A stack of three layers of electrons

Fermions with the Coulomb interaction fill parallel planes, each with density 1/(πr_s²) and a neutralizing background in that plane, with no tunnelling. In Hartree units, we bound the ground-state energy per particle, ε, for d = 5, 10 and 20.

Layer | Height z | Charge | r_s | Flavours | Principal masses
1 | 0 | −1 | 20 | 2 | 1
2 | d | −1 | 10 | 2 | 0.5
3 | 3d | −1 | 8 | 1 | 2, 4

Bounds on ε are rounded outwards (lower ones down, upper ones up). Gaps and the trial's gain come from the printed numbers.

A layer with ν flavours has kinetic energy at least t = 1/(ν m r_s²), and its Fermi sea has the exchange energy −8/(3π√ν r_s), with m the masses' geometric mean and exchange reduced by the ellipse. From above, each layer is independently a sea, a polarized sea or a crystal (a polarized determinant of Gaussians on a triangular lattice). Let x be its share of the particles.

Layer | Share x | t | Exchange | Best state | Kinetic | Potential
1 | 4/45 | 0.001250 | −0.0300 | crystal | 0.00592 | −0.05065
2 | 16/45 | 0.010000 | −0.0600 | crystal | 0.02519 | −0.09167
3 | 25/45 | 0.005524 | −0.105 | crystal | 0.01387 | −0.12662
So Σxt = 0.00674 and ε ≤ −0.0902.

From below (Onsager, Lieb–Narnhofer), smear each charge of layer i, and its background, over a ball of radius Rᵢ, and let zᵢⱼ be the layers' distances. By Newton's theorem that can only lower repulsion. The smeared energy is positive, once the self-energies 3x/(5R) are added. A sheet's potential is −2πn|z|, so unsmearing the backgrounds costs xᵢ⟨|zᵢⱼ + h − h′| − zᵢⱼ⟩/r_s,j² for each ordered pair of layers, h and h′ being heights in their balls. Within a layer that's 18xR/(35r_s²). For hollow shells 3/5 and 18/35 become 1/2 and 2/3.

d = 5 | 1 | 2 | 3
R | 10.5 | 9 | 8.2
R/r_s | 0.53 | 0.90 | 1.0
self-energy | 0.00508 | 0.02370 | 0.04065
own background | 0.00120 | 0.01646 | 0.03661
The overlap 1–2 (10.5 + 9 > 5) costs 0.00265 and 2–3 (9 + 8.2 > 10) costs 0.00109. The remaining overlap 1–3 costs less than 0.00001. So ε ≥ 0.00674 − 0.06943 − 0.05427 − 0.00375, which certifies −0.1208.

d = 10 | 1 | 2 | 3
R | 13 | 10.3 | 8.6
R/r_s | 0.65 | 1.0 | 1.1
self-energy | 0.00410 | 0.02071 | 0.03876
own background | 0.00149 | 0.01883 | 0.03839
The overlap 1–2 (13 + 10.3 > 10) costs 0.00100. So ε ≥ 0.00674 − 0.06357 − 0.05871 − 0.00100, which certifies −0.1166.

d = 20 | 1 | 2 | 3
R | 18.7 | 10.7 | 8.6
R/r_s | 0.94 | 1.1 | 1.1
self-energy | 0.00285 | 0.01994 | 0.03876
own background | 0.00214 | 0.01957 | 0.03839
The overlap 1–2 (18.7 + 10.7 > 20) costs 0.00010. So ε ≥ 0.00674 − 0.06155 − 0.06010 − 0.00010, which certifies −0.1151.

ε ≥ | d = 5 | d = 10 | d = 20
equal shells | −0.1263 (R = 6.9) | −0.1226 (R = 7.6) | −0.1222 (R = 7.8)
unequal shells | −0.1259 | −0.1215 | −0.1198
unequal balls | −0.1208 | −0.1166 | −0.1151
best gap/0.0969, the trial's gain over Σxt | 32% | 27% | 26%